Bound states of a waveguide junction with four leads

· · · · · A ·
· · · B · C D
· · · E F G ·
↑ · H I · J K
L M N · · · ↓
↓ · ↓ · · · ·

The lettered columns are 2, 1, 1, 2, 3, 3 and 3 wide, and the rows, from the top, 3, 2, 1, 2 and 2 high. Each arrow continues its row or column to infinity. With hard walls, bound the eigenvalues λₙ of −∇² below the continuum.

Bounds are rounded outwards (lower ones down, upper ones up). Gaps and binding energies come from the printed numbers.

The leads are 1, 2 and 3 wide, so the continuum's edge is π²/9 = 1.096623. Hersch's method gives each shared border its own number p, and adds p∫ψ² over that border to the energy on one side and −p∫ψ² on the other, which changes nothing in total. Each piece then separates into intervals with these Robin coefficients at their ends (∞ at walls), and λ₁ is at least the lowest piece's level. The table gives each interval's two coefficients and its ground state, with rounded constants and coordinates measured within the piece, and adds up the exact levels, each rounded down.

piece | x ends: ground state | y ends: ground state | level ≥
A | (∞, ∞): sin(πx/3) | (−0.48, ∞): sinh(0.400(3−y)) | 1.096 − 0.161 = 0.935
B | (∞, ∞): sin(πx/2) | (−1.25, ∞): sinh(1.23(2−y)) | 2.467 − 1.518 = 0.949
C | (∞, 1.23): sin(0.846x) | (0.07, 0.48): cos(0.471y − 0.15) | 0.716 + 0.221 = 0.937
D | (−1.23, ∞): sinh(1.23(3−x)) | (∞, ∞): sin(πy/2) | −1.510 + 2.467 = 0.957
E | (∞, −0.92): sinh(0.864x) | (0.77, 1.25): cos(1.30y − 0.53) | −0.746 + 1.690 = 0.944
F | (0.92, −2.98): cosh(2.98x + 0.32) | (∞, ∞): sin(πy) | −8.881 + 9.869 = 0.988
G | (2.98, ∞): sin(0.945(3−x)) | (0.13, −0.07): cos(0.223y − 0.53) | 0.892 + 0.049 = 0.941
H | (∞, −1.21): sinh(0.811x) | (1.83, ∞): sin(1.27(2−y)) | −0.658 + 1.607 = 0.949
I | (1.21, ∞): sin(1.18(2−x)) | (∞, −0.77): sinh(0.672y) | 1.400 − 0.452 = 0.948
J | (∞, 0.34): sin(0.678x) | (∞, −0.13): sin(0.693y) | 0.460 + 0.479 = 0.939
K | (−0.34, ∞): sinh(0.0818(3−x)) | (0.39, ∞): sin(0.976(2−y)) | −0.007 + 0.951 = 0.944
L | (∞, −0.44): sin(0.296x) | (1.24, 1.24): cos(0.928y − 0.93) | 0.087 + 0.861 = 0.948
M | (0.44, −1.14): cosh(1.24x + 0.37) | (∞, ∞): sin(πy/2) | −1.527 + 2.467 = 0.940
N | (1.14, ∞): sin(2.07(1−x)) | (2.99, −1.83): sinh(1.83y + 0.71) | 4.299 − 3.347 = 0.952

The leads at L, with p = −1.24, have π²/4 − 1.24² ≥ 0.929, the lead at N, with p = −2.99, has π² − 2.99² ≥ 0.929 and the lead at K, with p = −0.39, has π²/9 − 0.39² ≥ 0.944. So λ₁ ≥ 0.929.

Cutting off a lead 1.5 widths down with a Robin wall of coefficient κ leaves a tail that costs at least its threshold minus κ². So λₙ is at least the smaller of that and the cut region's n-th level, which finite elements bound by Lehmann–Goerisch. The same functions, with tails that decay at the rate κ, give upper bounds. Binding is the edge minus the upper bound.

n | widest lead's κ | lower | upper | binding/edge | gap/binding
1 | 0.1647 | 1.06936 | 1.06945 | 2.48% | 0.33%

Neumann cuts at the arrows' tails (Robin ones in narrower leads) leave level 2 at or above 1.363, so exactly one level lies below the edge. The maps give the trial probabilities in percent (uncertified).

n = 1, with 2% in the leads:
 ·  ·  ·  ·  · 16  ·
 ·  ·  · <1  · 49  2
 ·  ·  · <1 <1 18  ·
 ·  · <1 <1  · 11  2
<1 <1 <1  ·  ·  ·  ·